Relaxation rate of a facilitated spin chain with additive rates

In equilibrium the sites of an infinite chain independently hold 0 or 1, with probabilities 1/5 and 4/5. Site i is redrawn at a rate equal to the number of the sets {i − 1, i + 2}, {i − 1, i + 3}, {i + 1, i + 2} and {i + 1, i + 3} that hold only 1's. Bound the generator's gap Δ.

All bounds are rounded outwards (lower ones down, upper ones up). The percentage width comes from the printed bounds.

Minus the generator is H = Σhᵢ, where hᵢ = g(1 − average over site i), and the rate g depends on the context, which is written with a dot for that site. A site with 111 on its right is always mobile, so that string can spread to free any site, and only constants are invariant.

On 2 free sites (in parentheses) between fixed ones, the slowest blocks of H are
0(00,01,10,11)101 (and 1 more with this spectrum): [[4,−4,0,0], [−1,5,0,−4], [0,0,8,−8], [0,−1,−2,3]]/5, characteristic polynomial x(25x³ − 100x² + 119x − 40), eigenvalues 0, 0.571, 1.34, 2.09
0(00,01,10,11)110 (and 1 more with this spectrum): [[4,−4,0,0], [−1,9,0,−8], [0,0,8,−8], [0,−2,−2,4]]/5, characteristic polynomial x(25x³ − 125x² + 188x − 80), eigenvalues 0, 0.722, 1.76, 2.52
0(00,01,10,11)111: [[8,−8,0,0], [−2,10,0,−8], [0,0,16,−16], [0,−2,−4,6]]/5, characteristic polynomial x(25x³ − 200x² + 476x − 320), eigenvalues 0, 1.14, 2.69, 4.17
0(01,10,11)010: [[4,0,−4], [0,4,−4], [−1,−1,2]]/5, eigenvalues 0, 4/5, 6/5
0(01,10,11)011: [[4,0,−4], [0,8,−8], [−1,−2,3]]/5, characteristic polynomial x(25x² − 75x + 48), eigenvalues 0, (15 − √33)/10, (15 + √33)/10
0(01,11)100 (and 3 more with this spectrum): [[4,−4], [−1,1]]/5, eigenvalues 0, 1

On 3 free sites, the slowest blocks of H are
0(000,001,010,011,100,101,110,111)101: [[4,−4,0,0,0,0,0,0], [−1,5,0,−4,0,0,0,0], [0,0,12,−8,0,0,−4,0], [0,−1,−2,11,0,0,0,−8], [0,0,0,0,8,−4,−4,0], [0,0,0,0,−1,9,0,−8], [0,0,−1,0,−1,0,10,−8], [0,0,0,−2,0,−2,−2,6]]/5, eigenvalues 0, 0.469, 1.18, 1.44, 1.68, …
0(001,010,011,100,101,110,111)010: [[4,0,−4,0,0,0,0], [0,4,−4,0,0,0,0], [−1,−1,6,0,0,0,−4], [0,0,0,4,0,−4,0], [0,0,0,0,8,0,−8], [0,0,0,−1,0,5,−4], [0,0,−1,0,−2,−1,4]]/5, characteristic polynomial x(5x − 4)(5x − 8)(625x⁴ − 2875x³ + 4350x² − 2540x + 496), eigenvalues 0, 0.435, 0.616, 4/5, 1.34, …
0(001,010,011,100,101,110,111)011: [[4,0,−4,0,0,0,0], [0,8,−8,0,0,0,0], [−1,−2,7,0,0,0,−4], [0,0,0,4,0,−4,0], [0,0,0,0,8,0,−8], [0,0,0,−1,0,9,−8], [0,0,−1,0,−2,−2,5]]/5, eigenvalues 0, 0.490, 0.738, 1.04, 1.76, …

A short certificate, checked exactly, is M = 0.12{h₁,h₂} + 0.4{h₂,h₃} + 0.48{h₃,h₄} + 0.63{h₁,h₃} + 0.37{h₂,h₄} + {h₁,h₄} + ΣᵢΣ_P aᵢ(P) g(P) Pᵢ ≥ 0, where h = Σg(P) P, with one projector P for each context:
context | g | a₁, a₂, a₃, a₄ | g − Σa
0·101 | 1 | 0.1, 0.05, 0.25, 0.42 | 0.18
0·110 | 1 | 0.17, 0.18, 0.24, 0.23 | 0.18
0·111 | 2 | 0.3, 0.42, 0.62, 0.48 | 0.18
1·001 | 1 | 0.3, 0.13, 0.25, 0.14 | 0.18
1·010 | 1 | 0.01, 0.01, 0.55, 0.25 | 0.18
1·011 | 2 | 1.3, −0.5, 0.5, 0.52 | 0.18
1·101 | 2 | 1.1, 0.2, 0.2, 0.32 | 0.18
1·110 | 2 | 0.4, 0.6, 0.6, 0.22 | 0.18
1·111 | 4 | 0.2, 0.8, 1, 1.82 | 0.18
The anticommutators have total weight 1 at each distance up to 3, as in H², and farther terms commute and have products ≥ 0. So the translates of M add up to at most H² − 0.18H, and Δ ≥ 0.18.

Upper bounds. A test function Σₓe^(ikx)uₓ gives Δ ≤ f/S, its Dirichlet form over its variance, per site. Below, [w] is 1 where the string w occurs and 0 elsewhere. For u = [000000] at k = 0, f sums probability × rate × |change|² over one direction of each move that contributes: 00000(1→0)101 64/1953125 × 1/5 × 1; 00000(1→0)110 64/1953125 × 1/5 × 1; 00000(1→0)111 256/1953125 × 2/5 × 1. S is the Fourier sum of the covariances at all distances, and both come from unrounded values. The best few distinct bounds from each length of string, with k the best multiple of π/2 or π/3 for each u:
u | mean | covariance at distance 0, 1, … | k | S | f | Δ ≤
[0] | 1/5 | 4/25 | 0 | 4/25 | 256/625 | 64/25
[00] | 1/25 | 24/625, 4/625 | 0 | 32/625 | 256/3125 | 8/5
[01] | 4/25 | 84/625, −16/625 | π | 116/625 | 1536/3125 | 384/145
[000] | 1/125 | 124/15625, 24/15625, 4/15625 | 0 | 36/3125 | 192/15625 | 16/15
[100] | 4/125 | 484/15625, −16/15625, −16/15625 | π/2 | 516/15625 | 0.077824 | 304/129
[0000] | 1/625 | 0.00160, 0.000317, 24/390625, 4/390625 | 0 | 928/390625 | 128/78125 | 20/29
[00000] | 1/3125 | 0.000320, 0.0000639, 0.0000127, 2.46×10⁻⁶, … | 0 | 0.000479 | 0.000328 | 0.685
[000000] | 1/15625 | 0.0000640, 0.0000128, 2.56×10⁻⁶, 5.08×10⁻⁷, … | 0 | 23424/244140625 | 128/1953125 | 125/183
Optimizing u on 2, 3, 7, 9 sites (2, 4, 64, 256 parameters, 0.5 s) gives Δ ≤ 1.57, 0.981, 0.469, 0.437 at k = 0.

Lower bounds. Let εₘ be the least nonzero level of m consecutive terms with the worst fixed boundary. Terms more than 3 apart commute, so their products are ≥ 0, and ‖h‖ ≤ 4. Squaring the block and adding its translates, as Knabe did, then gives Δ ≥ (mεₘ − 3² × 4)/(m − 3), which no length below makes positive. More flexibly, a semidefinite program makes Σᵢⱼhᵢhⱼ/(m − |i − j|) − γΣhᵢ/m + Y⊗1 − 1⊗Y ≥ 0 on the block, where Y acts on the excited states of m − 1 terms, within each class of strings that they connect. Over all translates Y cancels and only distant products are missing, so H² ≥ γH and Δ ≥ γ.
m | largest matrix | εₘ ≥ | that boundary | unknowns in Y | γ | seconds
4 | 16 | 0.3829 | 0…010 | 289 | 0.323 | 0.2
5 | 32 | 0.3594 | 0…010 | 1271 | 0.335 | 1
6 | 64 | 0.3491 | 0…010 | 5317 | 0.338 | 34
7 | 128 | 0.3442 | 0…010 | – | not run | 0.1
8 | 256 | 0.3417 | 0…010 | – | not run | 0.4

What mattered at m = 5. Each version of that inequality is limited by a worst block state (uncertified), whose products at distance 0, 1, … add up to about the best γ, in units of its energy. With Y = 0 it has 5, 15, 52, 8, 20% of its energy on successive terms, whereas Y forces equal shares.
version | % of its energy in the leading contexts | products by distance | γ
Y = 0 | 0·110: 54, 1·010: 19, 0·111: 16, 0·101: 9, the rest: 2 | 1.1682, −0.6618, −0.4321, −0.0156, 0.0016 | 0.0602
no products beyond distance 3 | 0·110: 46, 0·111: 32, 0·101: 12, 1·010: 9, the rest: 1 | 1.326, −0.809, −0.158, −0.033 | 0.326
full | 0·110: 49, 0·111: 28, 0·101: 12, 1·010: 10, the rest: 1 | 1.285, −0.763, −0.164, −0.025, 0.003 | 0.335

So 0.338 ≤ Δ ≤ 0.437, a width of 23% of the upper bound.